Order of two Bloch levels at Γ in a simple cubic lattice with space group Pn3̄m

A particle in the infinite continuum has H = −∇² + V, with

V = −0.8 C₁ − C₂
C₁ = cos(x + y) − cos(x − y) + cyclic
C₂ = sin 2x sin 2y cos z + cyclic

Lengths are in units of a/2π and energies of (2πħ/a)²/2m, for a cube of side a. Reciprocal vectors G = (h, j, l) have integer entries, and |G|² = h² + j² + l².

At Bloch vector k = (0, 0, 0), sector A is even under (x, y, z) → (−x, y + π, z + π) and (x, −z + π, −y + π), and odd under (x + π, y + π, −z). Sector B is even under (−z + π, y, −x + π) and (x, −z + π, −y + π), and odd under (−x, y + π, z + π). Bound their lowest levels, E_A and E_B, and Δ = E_B − E_A. “+ cyclic” adds the two images, under x → y → z → x, of all the terms before it in its sum.

Bounds are rounded outwards (lower ones down, upper ones up). Percentages and bounds on Δ come from the printed numbers.

Term by term V ≥ −(0.8×6 + 1×3) = −7.8, and subdividing the cell proves V ≥ v = −1.97.

Sector A has symmetrized waves of kinetic energy 1, 2, 3, …, of which 18 are needed.

function | kinetic energy t | mean square
f₁ = cos x | 1 | 1/2
f₂ = cos y cos z | 2 | 1/4
f₃ = cos x sin y sin z | 3 | 1/8
f₄ = sin 2x sin y + sin 2x sin z | 5 | 1/2
f₅ = cos x cos 2y + cos x cos 2z | 5 | 1/2
f₆ = cos 2x cos y cos z | 6 | 1/8
f₇ = sin x sin 2y cos z + sin x cos y sin 2z | 6 | 1/4
f₈ = sin 2y sin 2z | 8 | 1/4
f₉ = sin 2x cos 2y sin z + sin 2x sin y cos 2z | 9 | 1/4
f₁₀ = cos x cos 2y cos 2z | 9 | 1/8
f₁₁ = cos 3y cos z + cos y cos 3z | 10 | 1/2
f₁₂ = cos 2x sin 2y sin 2z | 12 | 1/8
f₁₃ = sin 3x sin 2y cos z + sin 3x cos y sin 2z | 14 | 1/4
f₁₄ = cos 2x cos 3y cos z + cos 2x cos y cos 3z | 14 | 1/4
f₁₅ = sin x cos 3y sin 2z + sin x sin 2y cos 3z | 14 | 1/4
f₁₆ = cos 3y cos 3z | 18 | 1/4
f₁₇ = sin 3x cos 3y sin 2z + sin 3x sin 2y cos 3z | 22 | 1/4
f₁₈ = cos 2x cos 3y cos 3z | 22 | 1/8

C₁f₁ = −2 f₃ − f₄
C₂f₁ = (1/2) f₇ + (1/2) f₈ + (1/2) f₁₂ + (1/2) f₁₃
Vf₁ = 1.6 f₃ + 0.8 f₄ − 0.5 f₇ − 0.5 f₈ − 0.5 f₁₂ − 0.5 f₁₃
C₁f₃ = −(1/2) f₁ − (1/2) f₄ + (1/2) f₅ + (1/2) f₉ − (1/2) f₁₀
C₂f₃ = (1/8) f₂ + (1/8) f₆ + (1/8) f₇ − (1/8) f₁₁ + (1/8) f₁₃ − (1/8) f₁₄ − (1/8) f₁₅ + (1/8) f₁₆ − (1/8) f₁₇ + (1/8) f₁₈
Vf₃ = 0.4 f₁ − 0.125 f₂ + 0.4 f₄ − 0.4 f₅ − 0.125 f₆ − 0.125 f₇ − 0.4 f₉ + 0.4 f₁₀ + 0.125 f₁₁ − 0.125 f₁₃ + 0.125 f₁₄ + 0.125 f₁₅ − 0.125 f₁₆ + 0.125 f₁₇ − 0.125 f₁₈

So f₁ has energy θ = 1, and squared couplings (after normalization) w₃ = 1.6²/4 = 0.64, w₄ = 0.8² = 0.64, w₇ = 0.5²/2 = 0.125, w₈ = 0.5²/2 = 0.125, w₁₂ = 0.5²/4 = 0.0625 and w₁₃ = 0.5²/2 = 0.125. Orthogonal to f₁ and f₃, H ≥ t + v ≥ 2 − 1.97 = 0.03. So E = 0.014 is a lower bound if the Schur complement of H − E on f₁ and f₃ is nonnegative. Each other function lowers that by at most the product of its couplings over t + v − E, which leaves 1/2 × [[a, b], [b, c]], with
a = 0.986 − 0.64/3.016 − 0.125/4.016 − 0.125/6.016 − 0.0625/10.016 − 0.125/12.016 ≥ 0.7052
c = 0.7465 − 0.0078125/0.016 − 0.32/3.016 − (3/256)/4.016 − 0.12/7.016 − 0.015625/8.016 − 0.0234375/12.016 − 0.0078125/16.016 − (3/256)/20.016 ≥ 0.1271
|b| = |0.4 − 0.32/3.016 − 0.03125/4.016 − 0.03125/12.016| ≤ 0.2836
As a > 0 and ac ≥ b², E_A ≥ 0.014. From above, f₁ + u f₃ has energy (1 + 0.8 u + 0.75 u²)/(1 + 0.25 u²), and u = −0.7 gives E_A ≤ 0.720.

Sector B starts at t = 1, 3, 5, …, of which eight are needed.

function | t | mean square
g₁ = sin x + sin y + sin z | 1 | 3/2
g₂ = sin x sin y sin z | 3 | 1/8
g₃ = cos 2x sin y + cos 2x sin z + cyclic | 5 | 3/2
g₄ = sin 2x cos y cos z + cyclic | 6 | 3/8
g₅ = cos 2x cos 2y sin z + cyclic | 9 | 3/8
g₆ = sin 2x sin 2y sin 2z | 12 | 1/8
g₇ = cos 3x sin 2y cos z + cos 3x cos y sin 2z + cyclic | 14 | 3/4
g₈ = cos 3x cos 3y sin 2z + cyclic | 22 | 3/8

C₁g₁ = −2 g₁ − 6 g₂ + g₃
C₂g₁ = g₄ + (3/2) g₆ − (1/2) g₇
Vg₁ = 1.6 g₁ + 4.8 g₂ − 0.8 g₃ − g₄ − 1.5 g₆ + 0.5 g₇
C₁g₂ = −(1/2) g₁ + (1/2) g₃ − (1/2) g₅
C₂g₂ = (1/8) g₄ − (1/8) g₇ + (1/8) g₈
Vg₂ = 0.4 g₁ − 0.4 g₃ − 0.125 g₄ + 0.4 g₅ + 0.125 g₇ − 0.125 g₈

Here θ = 1 + 1.6 = 2.6, and w₂ = 4.8²/12 = 1.92, w₃ = 0.8² = 0.64, w₄ = 1²/4 = 0.25, w₆ = 1.5²/12 = 0.1875 and w₇ = 0.5²/2 = 0.125. Keeping g₁ and g₂, with E = 1.23 below 5 − 1.97:
a = 1.37 − 0.64/1.8 − 0.25/2.8 − 0.1875/8.8 − 0.125/10.8 ≥ 0.892
c = 0.1475 − 0.16/1.8 − (1/256)/2.8 − 0.04/5.8 − 0.0078125/10.8 − (1/256)/18.8 ≥ 0.049
|b| = |0.4 − 0.32/1.8 − 0.03125/2.8 − 0.03125/10.8| ≤ 0.209
As a > 0 and ac ≥ b², E_B ≥ 1.23. From above, g₁ + u g₂ has energy (2.6 + 0.8 u + 0.25 u²)/(1 + (1/12) u²), and u = −3 gives E_B ≤ 1.40.

So far 0.51 ≤ Δ ≤ 1.386, which already puts A lower. Now let P project on a sector's n functions of least kinetic energy, listed above or not. Ritz's upper bound ignores the rest. Schur's lower bound keeps the couplings to them, but lowers V to −1.97 among them. Aronszajn's lowers W = V + 1.97 ≥ 0 to WP(PWP)⁻¹PW, and also bounds the second level, which Temple's inequality needs.

sector | n | Ritz (upper) | Schur | Aronszajn | Temple | (upper − best lower)/splitting | time
A | 1 | 1.00 | 0.02 | 0.02 | no bound | 131% | 3 ms
A | 3 | 0.72 | 0.48 | 0.53 | −0.05 | 25% | 3 ms
A | 7 | 0.628 | 0.581 | 0.584 | 0.336 | 5.9% | 3 ms
A | 17 | 0.5977 | 0.5905 | 0.5908 | 0.5260 | 0.92% | 4 ms
A | 40 | 0.591619 | 0.591545 | 0.591546 | 0.590070 | 0.0098% | 6 ms
A | 88 | 0.59155151 | 0.59155106 | 0.59155105 | 0.59153529 | 6.0×10⁻⁵% | 16 ms
B | 1 | 2.60 | 0.13 | 0.58 | no bound | 271% | 4 ms
B | 3 | 1.377 | 1.317 | 1.321 | 1.171 | 7.5% | 3 ms
B | 7 | 1.348 | 1.336 | 1.336 | 1.289 | 1.6% | 4 ms
B | 16 | 1.337963 | 1.337893 | 1.337896 | 1.337098 | 0.0090% | 4 ms
B | 36 | 1.33790164 | 1.33790148 | 1.33790148 | 1.33789764 | 2.1×10⁻⁵% | 6 ms

Hence 0.74634997 ≤ Δ ≤ 0.74635058, and A is lower. Among all the levels at this k (uncertified), E_A is shared by bands 4 to 6 and E_B is band 12.

First-order perturbation theory gives Δ = 1.6. Second order gives 1 − 0.64/2 − 0.64/4 − 0.125/5 − 0.125/7 − 0.0625/11 − 0.125/13 ≈ 0.4618 for A, which is provably too low, by about 17% of |Δ|. For B it gives 2.6 − 1.92/2 − 0.64/4 − 0.25/5 − 0.1875/11 − 0.125/13 ≈ 1.4033, which is provably too high, by about 8.8% of |Δ|.

Against E_A ≈ 0.5916, at n = 7 the Ritz value, 0.6271, is 0.0355 too high and the Schur bound, 0.5811, is 0.0105 too low. The omitted part of the state has mean kinetic energy 9.7 and mean potential −0.1 (uncertified), where the bound assumes −1.97. Giving every omitted function the least of their kinetic energies, 8, makes the Schur bound 0.5630, which multiplies its error by 2.7. Using the floor −7.8 instead makes the Schur bound −0.0913, which multiplies its error by 65.